Ten quantum particles joined as a tree with six leaves: bounds from springs

Ten distinguishable particles of mass 1, except that numbers 1 and 2 have mass 2, move in the three-dimensional continuum at zero total momentum. They are bonded along 1–2, 1–3, 1–5, 1–6, 2–7, 2–9, 2–10, 3–4, 7–8, and H = Σpᵢ²/2mᵢ + Σ_bonds v(r), with ħ = 1. Bound the ground-state energy E for v = −1/r and v = r^(3/2).

Bounds are rounded outwards (lower ones down, upper ones up), and the constants in their formulas in the safe direction. Percentages come from the printed numbers.

If the kinetic energy is at least Σap², with each p conjugate to its bond, then E is at least the sum of the lowest levels e(a) of ap² + v. The naive split divides each particle's 1/2m equally among its bonds. Any springs kr²/2 on the bonds give a split that wastes nothing: if their ground state has ⟨r²⟩ = (3/2)D on a bond, then a = kD²/2 and p = Σₗ⟨rₗ·r⟩pₗ/⟨r²⟩ (optimized Hall–Post). In the tables D, a and e are rounded down in turn, and sums count each bond of a row. For k = 1 the normal modes' z = ω² solve (2z − 1)(z − 1)²(z − 2)(z − 3)(2z² − 5z + 1)(z² − 4z + 2) = 0, and are 0.219, 0.500, 0.586, 1, 1, 2, 2.28, 3, 3.41, so Σω = ΣD ≈ 10.44.
bonds | naive a | D | a
1–2 | 1/16 + 1/16 = 1/8 | 0.842275 | 0.354713
1–3, 2–7 | 1/16 + 1/4 = 5/16 | 1.095751 | 0.600335
1–5, 1–6, 2–9, 2–10 | 1/16 + 1/2 = 9/16 | 1.177660 | 0.693441
3–4, 7–8 | 1/4 + 1/2 = 3/4 | 1.350255 | 0.911594

For v = −1/r, scaling gives e(a) = −0.25/a. The best springs obey k ∝ 1/D^(3/2), solved by iteration (0.09 s) and rounded.
bond | naive e | e at k = 1 | tuned k | D | a | e
1–2 | −2.0000 | −0.7048 | 1 | 0.9191 | 0.4223 | −0.5920
1–3 (×2) | −0.8000 | −0.4165 | 0.32 | 1.9706 | 0.6213 | −0.4024
1–5 (×4) | −0.4445 | −0.3606 | 0.25 | 2.3189 | 0.6721 | −0.3720
3–4 (×2) | −0.3334 | −0.2743 | 0.12 | 3.7649 | 0.8504 | −0.2940
Summing over bonds gives E ≥ −6.0448 (naive), −3.5288 (k = 1) and −3.4728 (tuned k). Parabolas α + 0.145 kr²/2 that touch v lie above it, so envelope theory gives Σα + (3/2)Σω ≤ −4.6291 + 8.1043 × √0.145, and E ≤ −1.5430. A Gaussian with variances sD has ⟨H⟩ ≤ 2.0261/s − 4.8872/√s, so E ≤ −2.9471 at s = 0.687. Write it as exp(−ρ²/4s). Any function of this hyperradius ρ sees at most −0.30017∇² − 24.681/ρ in 27 dimensions, the operator that reproduces those terms, so E ≤ −3.0020. On a tree, a product of two-body ground states has no cross terms, so E ≤ e(1/2) + 6 e(3/4) + 2 e(1) ≤ −3.0000.
Thus −3.4728 ≤ E ≤ −3.0020. Relative to the best upper bound, the three splits fall short by 101%, 18% and 16%, and the envelope misses by 49%. Tuning the springs closes 11% of the gap left at k = 1.

For v = r^(3/2), scaling gives e(a) ≥ 2.70809 a^(3/7). The best springs obey k ∝ 1/D^(1/4), solved by iteration (0.1 s) and rounded.
bond | naive e | e at k = 1 | tuned k | D | a | e
1–2 | 1.110 | 1.73681 | 1 | 0.847961 | 0.359518 | 1.74685
1–3 (×2) | 1.645 | 2.17615 | 0.93 | 1.137649 | 0.601824 | 2.17846
1–5 (×4) | 2.116 | 2.31485 | 0.91 | 1.233425 | 0.692208 | 2.31309
3–4 (×2) | 2.393 | 2.60276 | 0.88 | 1.437033 | 0.908628 | 2.59913
Summing over bonds gives E ≥ 17.650 (naive), 20.55403 (k = 1) and 20.55439 (tuned k). Parabolas α + 1.48 kr²/2 that touch v lie above it, so envelope theory gives Σα + (3/2)Σω ≤ 3.053 + 14.975 × √1.48, and E ≤ 21.271. A Gaussian with variances sD has ⟨H⟩ ≤ 3.74357/s + 22.3468 s^(3/4), so E ≤ 20.572 at s = 0.425. Functions of its hyperradius see at most −0.554603∇² + 1.89972 ρ^(3/2) in 27 dimensions, so E ≤ 20.569. On a tree, a product of two-body ground states has no cross terms, so E ≤ e(1/2) + 6 e(3/4) + 2 e(1) ≤ 21.793, as e(1) ≤ 2.7081.
Thus 20.55439 ≤ E ≤ 20.569. Relative to the best upper bound, the three splits fall short by 14%, 0.073% and 0.071%, and the envelope misses by 3.4%. Tuning the springs closes 2% of the gap left at k = 1.